Is there a gap in a qutrit chain with the moves 02 ↔ 20 and 12 ↔ 21?

Each site of an infinite chain has the states |0⟩, |1⟩, |2⟩, and H = Σhᵢ, where hᵢ acts on 2 consecutive sites as 3P₁ + P₂ + P₃, with orthogonal projectors on
P₁: 2|02⟩ − 3|20⟩
P₂: 2|12⟩ + |21⟩
P₃: the span of |01⟩, |10⟩, |11⟩
Bound Δ, the infimum of the positive spectrum over all finite defects and domain walls between zero-energy states.

All bounds are rounded outwards (lower ones down, upper ones up). The percentage width comes from the printed bounds, as does the percentage after “at least”, which is rounded down.

The moves conserve the counts N(1) and N(2). Up to period 3, the repeating patterns on which no term acts are 0 and 2.

Upper bounds. H maps a finite defect in such patterns only to other shapes and positions of it, and any positive level among these is at least Δ (z is the Bloch phase per step, tried at ±1). A search of hundreds of defects for low levels gave these examples:
- …000 2 000… only hops, in steps of 1. On it 13H = 39 − 18z − 18z⁻¹. At z = 1 this is 3/13.
- …222 1 222… only hops, in steps of 1. On it 5H = 5 + 2z + 2z⁻¹. At z = −1 this is 1/5.

On 3 sites, h₁+h₂ splits the strings on which it acts into connected classes:
001 (and 1 more with this spectrum): 1
002 020 200 (and 1 more with this spectrum): [[12,−18,0], [−18,39,−18], [0,−18,27]]/13, eigenvalues 0, 21/13, 57/13
010 (and 4 more with this spectrum): 2
012 021 201: [[117,26,0], [26,73,−90], [0,−90,200]]/65, characteristic polynomial 65x³ − 390x² + 581x − 148, eigenvalues 0.320, 1.87, 3.81
102 120 210: [[125,−90,0], [−90,187,26], [0,26,78]]/65, characteristic polynomial 65x³ − 390x² + 599x − 262, eigenvalues 0.791, 1.30, 3.90
112 121 211: [[9,2,0], [2,5,2], [0,2,6]]/5, eigenvalues 3/5, 7/5, 2
122 212 221: [[4,2,0], [2,5,2], [0,2,1]]/5, eigenvalues 0, 3/5, 7/5

A short certificate, checked exactly, is M = 0.64{h₁,h₂} + 0.3{h₂,h₃} + 0.06{h₃,h₄} + 0.8{h₁,h₃} + 0.2{h₂,h₄} + {h₁,h₄} + ΣᵢΣ_P aᵢ(P) g(P) Pᵢ ≥ 0, where h = Σg(P) P:
projector | g | a₁, a₂, a₃, a₄ | g − Σa
P₁ | 3 | 1.08, 1.37, 0.45, 0.04 | 0.06
P₂ | 1 | 0.25, 0.59, 0.06, 0.04 | 0.06
P₃ | 1 | 0.01, 0.4, 0.4, 0.13 | 0.06
The anticommutators have total weight 1 at each distance up to 3, as in H², and farther terms commute and have products ≥ 0. So the translates of M add up to at most H² − 0.06H, and Δ ≥ 0.06.

Lower bounds. Let εₘ be the least nonzero level of m consecutive terms with open ends. Terms more than 1 apart commute, so their products are ≥ 0, and ‖h‖ ≤ 3. Squaring the block and adding its translates, as Knabe did, then gives Δ ≥ (mεₘ − 3)/(m − 1), which no length below makes positive. More flexibly, a semidefinite program makes Σᵢⱼhᵢhⱼ/(m − |i − j|) − γΣhᵢ/m + Y⊗1 − 1⊗Y ≥ 0 on the block, where Y acts on the excited states of m − 1 terms, within each class of strings that they connect. Over all translates Y cancels and only distant products are missing, so H² ≥ γH and Δ ≥ γ.
m | largest matrix | εₘ ≥ | in the class of | unknowns in Y | γ | seconds
2 | 3 | 0.3196 | 012 | 5 | fails (≈ −0.063) | 0.03
3 | 6 | 0.1213 | 0122 | 34 | 0.0938 | 0.1
4 | 10 | 0.0499 | 01222 | 181 | 0.189 | 0.4
5 | 20 | 0.0214 | 012222 | 926 | 0.199999 | 1
6 | 35 | 0.00940 | 0122222 | – | not run | 0.2
7 | 70 | 0.00416 | 01222222 | – | not run | 0.7

What mattered at m = 5. Each version of that inequality is limited by a worst block state (uncertified), whose products at distance 0, 1, … add up to about the best γ, in units of its energy. With Y = 0 it has 4, 15, 28, 33, 20% of its energy on successive terms, whereas Y forces equal shares.
version | % of its energy in the leading parts of h | products by distance | γ
Y = 0 | P₃: 49, P₁: 43, P₂: 8 | 1.856, −2.293, 0.039, 0.009, 0.001 | none
no products beyond distance 1 | P₂: 59, P₁: 26, P₃: 15 | 1.520, −1.354 | 0.165
full | P₂: 100 | 1.000, −0.800, ≈0, ≈0, ≈0 | 0.199999

So 0.199999 ≤ Δ ≤ 1/5, a width of under 0.001% of the upper bound. The level ε₇ ≤ 0.00417, with 1, 3, 8, 14, 22, 29, 23% of its energy on successive terms, lies at least 97% below Δ: the ends put it inside the bulk gap.